Casimir bounds for Cr₁₂ as a polyhedron of 4 triangles, 2 quadrilaterals and 4 pentagons

All 12 sites are Cr³⁺ (s = 3/2). H = Σ J Sᵢ·Sⱼ over 20 bonds (model values, cm⁻¹):
J = 12 on 1–8, 2–3, 4–5, 5–10, 6–7, 8–9, 11–12
J = 4 on 1–2, 1–4, 2–4, 3–4, 3–7, 5–6, 5–8, 6–12, 7–8, 9–10, 9–11, 9–12, 10–11
Bound E₀, the lowest of its 1.7×10⁷ energies, by splitting H into solvable pieces.

Bounds are rounded outwards (lower ones down, upper ones up). Gaps, the slack and its shares come from the printed numbers.

If H is a sum of pieces, E₀ is at least the sum of their lowest eigenvalues. S(A) sums the spins on the sites A, so S(A)² = Σ s(s+1) + 2Σ Sᵢ·Sⱼ. Two such spins of sizes a and b, coupled to c (written a ⊗ b → c), have S(A)·S(B) = [c(c+1) − a(a+1) − b(b+1)]/2. Images are under (1 10)(2 11)(3 12)(4 9)(5 8)(6 7).

Minimizing each bond, E₀ ≥ −13×4×(3/2)×(3/2 + 1) − 7×12×(3/2)×(3/2 + 1) = −510. That would need S₄·S(1,2,3,5) = −4×3.75 = −15, below its minimum −10.5.

A star is a site with some of its neighbours. A linear program shares the couplings among stars:
  2 S₁·S(2,4,8) ≥ −2×(3/2)×(9/2 + 1) = −16.5; likewise S₁₀·S(5,9,11)
  2 S₂·S(1,3,4) ≥ −2×(3/2)×(9/2 + 1) = −16.5; likewise S₁₁·S(9,10,12)
  4 S₃·S(2,4,7) ≥ −4×(3/2)×(9/2 + 1) = −33; likewise S₁₂·S(6,9,11)
  2 S₄·S(1,2,5) ≥ −2×(3/2)×(9/2 + 1) = −16.5; likewise S₉·S(8,10,11)
  4 S₅·S(4,6,10) ≥ −4×(3/2)×(9/2 + 1) = −33; likewise S₈·S(1,7,9)
  2 S₅·S(4,8,10) ≥ −2×(3/2)×(9/2 + 1) = −16.5; likewise S₈·S(1,5,9)
  4 S₅·S(4,10) ≥ −4×(3/2)×(3 + 1) = −24; likewise S₈·S(1,9)
  6 S₂·S₃ ≥ −6×(3/2)×(3/2 + 1) = −22.5; likewise S₁₁·S₁₂
  12 S₆·S₇ ≥ −12×(3/2)×(3/2 + 1) = −45
Pairs in several pieces get their full J: 2×2 = 4 on 1–2, 1–4, 2–4, 5–8; 2×4 + 2×2 = 12 on 1–8, 4–5; 6 + 4 + 2 = 12 on 2–3 (and pairs equivalent by symmetry). So E₀ ≥ −2×16.5 − 2×16.5 − 2×33 − 2×16.5 − 2×33 − 2×16.5 − 2×24 − 2×22.5 − 45 = −402. No weights do better: ⟨Sᵢ·Sⱼ⟩ = −2.25 on 1–2, 2–4, 3–4, 3–7, 5–6, 5–8, 6–12, 7–8, 9–11, 9–12, 10–11; −3 on 1–4, 1–8, 4–5, 5–10, 8–9, 9–10; −3.75 on 2–3, 6–7, 11–12 obeys all such inequalities at this energy. But it makes S(2,3,4)² = 11.25 + 2×(−3.75 − 2×2.25) = −5.25, below its minimum 0.75.

Adding triangles:
  4 S₅·S(4,6,10) ≥ −4×(3/2)×(9/2 + 1) = −33; likewise S₈·S(1,7,9)
  2 S₅·S(4,8,10) ≥ −2×(3/2)×(9/2 + 1) = −16.5; likewise S₈·S(1,5,9)
  2 S₁·S(4,8) ≥ −2×(3/2)×(3 + 1) = −12; likewise S₁₀·S(5,9)
  4 S₂·S(1,3) ≥ −4×(3/2)×(3 + 1) = −24; likewise S₁₁·S(10,12)
  2 S(2,3,4)² ≥ 2×(1/2)×(3/2) = 1.5; likewise S(9,11,12)²
  4 S₃·S(2,7) ≥ −4×(3/2)×(3 + 1) = −24; likewise S₁₂·S(6,11)
  2 S₄·S(1,5) ≥ −2×(3/2)×(3 + 1) = −12; likewise S₉·S(8,10)
  4 S₅·S(4,10) ≥ −4×(3/2)×(3 + 1) = −24; likewise S₈·S(1,9)
  12 S₆·S₇ ≥ −12×(3/2)×(3/2 + 1) = −45
Pairs in several pieces get their full J: 2×2 = 4 on 1–4, 5–8; 2×4 + 2×2 = 12 on 1–8, 4–5; 3×4 = 12 on 2–3 (and pairs equivalent by symmetry). Subtract the squares' s(s+1) terms, 12×3.75 = 45. So E₀ ≥ −2×33 − 2×16.5 − 2×12 − 2×24 + 2×1.5 − 2×24 − 2×12 − 2×24 − 45 − 45 = −378. Bicliques such as S(1,3)·S(2,4) gain nothing.

Any state's mean energy bounds E₀ from above. A collinear state with 2, 4, 6, 8, 10, 11 down frustrates 2–4, 3–7, 9–12, 10–11 and gives −7×27 − 9×9 + 4×9 = −234. In a coupled state Sᵢ acts as gᵢS(A) (projection theorem), with g = 1 at first. Joining A to B adds the energy K times the product S(A)·S(B), where K = Σ J gᵢgⱼ over the bonds between them:
  Align S(1,9) to 3: g = 1/2.
  Align S(4,10) to 3: g = 1/2.
  S(1,9) with S₈, 3 ⊗ 3/2 → 3/2: product (3.75 − 12 − 3.75)/2 = −6, K = 2×12×(1/2) = 12, energy −72; g scales by (12 − 6)/3.75 = 8/5 and −3/5.
  S₂ with S₃, 3/2 ⊗ 3/2 → 0: product (0 − 3.75 − 3.75)/2 = −3.75, K = 12, energy −45.
  S₆ with S₇, 3/2 ⊗ 3/2 → 0: product (0 − 3.75 − 3.75)/2 = −3.75, K = 12, energy −45.
  S(1,8,9) with S(4,10), 3/2 ⊗ 3 → 3/2: product (3.75 − 3.75 − 12)/2 = −6, K = 2×4×(1/2)×(4/5) = 3.2, energy −19.2; g scales by (3.75 − 6)/3.75 = −3/5 and 8/5.
  S(1,4,8,9,10) with S₅, 3/2 ⊗ 3/2 → 0: product (0 − 3.75 − 3.75)/2 = −3.75, K = 2×12×(4/5) + 4×(9/25) = 20.64, energy −77.4.
  S₁₁ with S₁₂, 3/2 ⊗ 3/2 → 0: product (0 − 3.75 − 3.75)/2 = −3.75, K = 12, energy −45.
So E₀ ≤ −72 − 3×45 − 19.2 − 77.4 = −303.6, with S = 0.

method | certified E₀ | relative gap to −321.48
20 bonds | ≥ −510.00 | 59%
+ 76 stars | ≥ −402.00 | 25%
+ 4 triangles | ≥ −378.00 | 18%
+ 5 bicliques | ≥ −378.00 | 18%
+ mixtures of S(A)², S(B)², S(A)·S(B) on pairs, ≤ 6 connected sites, stars or bicliques (0.6 s) | ≥ −349.05 | 8.6%
SDP, ⟨O†O⟩ ≥ 0 for O linear in the spins (36 moments, <0.1 s) | ≥ −407.92 | 27%
SDP, O quadratic (1167 moments, 2 s) | ≥ −324.20 | 0.85%
collinear | ≤ −234.00 | 27%
coupled | ≤ −303.60 | 5.6%
matrix-product state (80 multiplets kept, S = 0, 2 s) | ≤ −321.48 | 0

Uncertified ⟨Sᵢ·Sⱼ⟩, averaged over images, in the matrix-product state (coupled state in brackets): −1.13 (0.00) on 1–2, −2.65 (−2.40) on 1–4, −2.86 (−3.00) on 1–8, −3.60 (−3.75) on 2–3, 0.78 (0.00) on 2–4, −0.89 (0.00) on 3–4, −0.73 (0.00) on 3–7, −2.92 (−3.00) on 4–5, −1.14 (0.00) on 5–6, −2.00 (−1.35) on 5–8, −3.51 (−3.75) on 6–7. The last split's slack, −321.48 + 378 = 56.52, divides among its pieces by how far their means in that state (from unrounded correlations) exceed their minima:
piece | mean | minimum | share with images
4 S₃·S(2,7) | −17.3 | −24 | 24%
2 S(2,3,4)² | 7.7 | 1.5 | 22%
4 S₅·S(4,6,10) | −27.7 | −33 | 19%
4 S₂·S(1,3) | −18.9 | −24 | 18%
12 S₆·S₇ | −42.2 | −45 | 5%
2 S₁·S(4,8) | −11.03 | −12 | 3%
2 S₅·S(4,8,10) | −15.57 | −16.5 | 3%
2 S₄·S(1,5) | −11.15 | −12 | 3%
4 S₅·S(4,10) | −23.15 | −24 | 3%